Ground-state phase diagram of the 3-state Potts model on the close-packed bilayer

The infinite close-packed bilayer consists of the integer points (x, y, z) with z = 0 or 1 and x − y ≡ z mod 3, with metric R² = x² + xy + y² + 2z². Each site has one of 3 colours s, and H = Σ J δ(sᵢ, sⱼ), counting each pair once, with couplings labelled by symmetry class.

class | R² | example | pairs per site
1 | 3 | (0,0,0) to (1,1,0), Δz = 0 | 3
1′ | 3 | (0,0,0) to (1,0,1), Δz = ±1 | 3/2
3 | 9 | (0,0,0) to (3,0,0), Δz = 0 | 3

Bound the ground-state energy per site, E₀, for all real J₁, J₁′ and J₃.

With spatial averages P = ⟨δ(sᵢ, sⱼ)⟩, the energy per site is E = 3J₁P₁ + (3/2)J₁′P₁′ + 3J₃P₃. An inequality that holds in every state of a small cluster can be averaged over all the cluster's symmetry images. That makes it a linear constraint on these moments in any configuration, periodic or not. Below, a, b, c, … are the values on a cluster's sites, in order, and brackets give the classes of their pairs.

On the triangle a (0,0,0), b (3,0,0), c (1,1,0) [ac, bc in class 1; ab in 3], weights 1, 1, −1 give ⟨Σ N²⟩ = 3 − 4P₁ + 2P₃ ≥ 1, or L₁ = 1 − 2P₁ + P₃ ≥ 0. Here N is the total weight of the sites of one colour, and 3 integers with a given sum have the least Σ N² when as equal as possible.
On the equilateral triangle a (0,0,0), b (1,1,0), c (1,0,1) [ab in 1; ac, bc in 1′], weights 1, 1, −1 give ⟨Σ N²⟩ = 3 + 2P₁ − 4P₁′ ≥ 1, or L₂ = 1 + P₁ − 2P₁′ ≥ 0.
On the centred triangle a (0,0,0), b (3,0,0), c (1,1,0), d (0,3,0) [ac, bc, cd in 1; ab, ad, bd in 3], unit weights give ⟨Σ N²⟩ = 4 + 6P₁ + 6P₃ ≥ 4+1+1, or L₃ = −1 + 3P₁ + 3P₃ ≥ 0.
On the regular tetrahedron a (2,−1,0), b (0,0,0), c (1,1,0), d (1,0,1) [ab, ac, bc in 1; ad, bd, cd in 1′], unit weights give ⟨Σ N²⟩ = 4 + 6P₁ + 6P₁′ ≥ 4+1+1, or L₄ = −1 + 3P₁ + 3P₁′ ≥ 0.
On the rhombus a (2,−1,0), b (0,0,0), c (3,0,0), d (1,1,0) [ab, ac, ad, bd, cd in 1; bc in 3], unit weights give ⟨Σ N²⟩ = 4 + 10P₁ + 2P₃ ≥ 4+1+1, or L₅ = −1 + 5P₁ + P₃ ≥ 0.
On the sites of L₃, weights 1, 1, −1, 1 give ⟨Σ N²⟩ = 4 − 6P₁ + 6P₃ ≥ 1+1, or L₆ = 1 − 3P₁ + 3P₃ ≥ 0.
On the sites of L₄, weights 1, 1, 1, −1 give ⟨Σ N²⟩ = 4 + 6P₁ − 6P₁′ ≥ 1+1, or L₇ = 1 + 3P₁ − 3P₁′ ≥ 0.
On a (0,0,0), b (1,1,0), c (−1,2,0), d (0,3,0), e (1,0,1), f (0,2,1), with [ab] for δ(a, b), add these lines, whose means follow the arrows:
  [ab] + [ac] + [bc] + [ef] → 4P₁
  −([ae] + [be] + [bf] + [cf]) − 2[df] → −6P₁′
  −2[ad] → −2P₃
  [af] − [ce] → 0, in a further class 2, with R² = 6
Over 3⁶ states the least sum is −4, so L₈ = 2 + 2P₁ − 3P₁′ − P₃ ≥ 0.
On a cluster of 10 sites, optimized weights (not listed), checked on all 3¹⁰ states, give L₉ = −1 + 12P₁ + 36P₁′ − 7P₃ ≥ 0.
On a (2,−1,0), b (0,0,0), c (−2,1,0), d (1,1,0), e (−1,2,0), f (0,3,0), g (0,−1,1), k (1,0,1), l (−1,1,1), m (2,1,1), o (0,2,1), p (−2,3,1), add:
  4([ab] + [ad] + [bc] + [ce] + [df] + [ef] + [gk] + [gl] + [km] + [lp] + [mo] + [op]) + 2([bd] + [be] + [de] + [kl] + [ko] + [lo]) → 60P₁
  8([bk] + [bl] + [dk] + [do] + [el] + [eo]) + 7([ak] + [bg] + [cl] + [dm] + [ep] + [fo]) → 90P₁′
  −3([ae] + [bf] + [cd] + [go] + [kp] + [lm]) → −18P₃
  2([ag] + [am] + [cg] + [cp] + [fm] + [fp]) − 4([bo] + [dl] + [ek]) → 0, in class 2
Over 3¹² states the least sum is 12, so L₁₀ = −2 + 10P₁ + 15P₁′ − 3P₃ ≥ 0.
On the sites of L₁₀, add:
  8([ab] + [ad] + [bc] + [ce] + [df] + [ef] + [gk] + [gl] + [km] + [lp] + [mo] + [op]) → 96P₁
  17([bk] + [bl] + [dk] + [do] + [el] + [eo]) + 16([ak] + [bg] + [cl] + [dm] + [ep] + [fo]) → 198P₁′
  −6([ae] + [bf] + [cd] + [go] + [kp] + [lm]) → −36P₃
  5([ag] + [am] + [cg] + [cp] + [fm] + [fp]) − 10([bo] + [dl] + [ek]) → 0, in class 2
Over 3¹² states the least sum is 18, so L₁₁ = −3 + 16P₁ + 33P₁′ − 6P₃ ≥ 0.
On a cluster of 12 sites, optimized weights (not listed), checked on all 3¹² states, give L₁₂ = −4 + 19P₁ + 33P₁′ − 6P₃ ≥ 0.

These, with the obvious P₁′ ≥ 0 and 1 − P₃ ≥ 0, enclose a polytope with 15 vertices. As E is linear, its least value at a vertex bounds E₀ from below.

vertex | k with Lₖ = 0 | P₁ | P₁′ | P₃ | E
I | 1, 2, 8 | 1 | 1 | 1 | (6J₁ + 3J₁′ + 6J₃)/2
II | 1 | 1 | 0 | 1 | 3J₁ + 3J₃
III | 9 | 2/3 | 0 | 1 | 2J₁ + 3J₃
IV | 2, 3, 6, 7 | 1/3 | 2/3 | 0 | J₁ + J₁′
V | 9, 10, 11, 12 | 1/3 | 1/9 | 1 | (6J₁ + J₁′ + 18J₃)/6
VI | 3, 4, 6 | 1/3 | 0 | 0 | J₁
VII | 4, 5, 7, 8, 10 | 0 | 1/3 | 1 | (J₁′ + 6J₃)/2
VIII | 1, 2, 6 | 2/3 | 5/6 | 1/3 | (8J₁ + 5J₁′ + 4J₃)/4
IX | 2, 7, 8 | 1/3 | 2/3 | 2/3 | J₁ + J₁′ + 2J₃
X | 3, 5, 7 | 1/6 | 1/2 | 1/6 | (2J₁ + 3J₁′ + 2J₃)/4
XI | 3, 4, 5 | 1/6 | 1/6 | 1/6 | (2J₁ + J₁′ + 2J₃)/4
XII | 1, 6 | 2/3 | 0 | 1/3 | 2J₁ + J₃
XIII | 9, 11 | 3/8 | 0 | 1/2 | (9J₁ + 12J₃)/8
XIV | 4, 11, 12 | 1/3 | 0 | 7/18 | (6J₁ + 7J₃)/6
XV | 4, 10, 12 | 1/4 | 1/12 | 7/12 | (6J₁ + J₁′ + 14J₃)/8

Periodic structures realize these:
I: colour 1 everywhere.
II: colour 1 where z ≡ 1 mod 2; otherwise colour 2 (2-site cell).
III: colour 1 where 3x + z ≡ 0 mod 9; colour 2 for 3, 6; otherwise colour 3 (6-site cell).
IV: colour 1 where x − y ≡ 0, 1 mod 9; colour 2 for 6, 7; otherwise colour 3 (6-site cell).
V: colour 1 where 3x + z ≡ 1, 4 mod 9; colour 2 for 3, 7; otherwise colour 3 (6-site cell).
VI: colour 1 where x − y ≡ 0, 4 mod 9; colour 2 for 1, 6; otherwise colour 3 (6-site cell).
VII: colour 1 where x ≡ 0 mod 3; colour 2 for 1; otherwise colour 3 (6-site cell).
VIII: colour 1 where x − y − z ≡ 0, 1 mod 4; otherwise colour 2 (8-site cell).
IX: colour 1 where y ≡ 0, 1 mod 4; otherwise colour 2 (8-site cell).
X: colour 1 at (0,0,0), (1,3,1); colour 2 at (3,0,0), (2,1,1); otherwise colour 3, with periods (2,2,0), (−2,4,0) (8-site cell).
XI: colour 1 at (0,0,0), (0,2,1); colour 2 at (3,0,0), (0,3,0), (1,0,1); otherwise colour 3, with periods (2,2,0), (−2,4,0) (8-site cell).
XII: colour 1 where x − y ≡ 0, 3, 10, 13 mod 18; colour 2 for 1, 6, 9, 16; otherwise colour 3 (12-site cell).

No structure was found for XIII, XIV or XV, so the bounds do not meet everywhere. At J₁ = 32, J₁′ = 102, J₃ = −9, for example, XV and V give 21 ≤ E₀ ≤ 22, a gap of 0.50% of the range of the realized vertices' energies, 22 to 222. A realized vertex is a ground state wherever no adjacent vertex (in brackets) is lower, for example:
VI: J₁′ ≥ 0 (IV), J₁′ + 2J₃ ≥ 2J₁ (XI), J₁ + J₃ ≥ 0 (XII), J₃ ≥ 0 (XIV).
VII: 3J₁ + J₁′ ≥ 0 (I), 3J₁ ≥ J₁′ (V), 2J₁ + J₁′ ≥ 2J₃ (IX), 2J₁ + J₁′ ≥ 10J₃ (X), 2J₁ ≥ J₁′ + 10J₃ (XI), 6J₁ ≥ 3J₁′ + 10J₃ (XV).
VIII: 4J₁ + J₁′ + 8J₃ ≥ 0 (I), 4J₁ + J₁′ + 4J₃ ≤ 0 (IV), J₁′ ≤ 0 (XII).
IX: 4J₁ + J₁′ + 2J₃ ≥ 0 (I), J₃ ≤ 0 (IV), 2J₃ ≥ 2J₁ + J₁′ (VII).
X: 2J₁ + J₁′ ≥ 2J₃ (IV), 10J₃ ≥ 2J₁ + J₁′ (VII), J₁′ ≤ 0 (XI).
XI: 2J₁ ≥ J₁′ + 2J₃ (VI), J₁′ + 10J₃ ≥ 2J₁ (VII), J₁′ ≥ 0 (X).
XII: J₁ + 2J₃ ≥ 0 (II), J₁ + J₃ ≤ 0 (VI), J₁′ ≥ 0 (VIII).

The last table starts from the box in which each moment has its own range, and admits the Lₖ by cluster size. It counts the region's vertices and those that a structure realizes. The searches whose results were kept took 1 s.

inequalities | vertices | realized | relative volume
none | 8 | 2 | 2.60
up to 3 sites | 8 | 2 | 1.35
up to 4 sites | 11 | 9 | 1.03
up to 6 sites | 11 | 10 | 1.02
up to 10 sites | 13 | 11 | 1.005
up to 12 sites | 15 | 12 | 1.000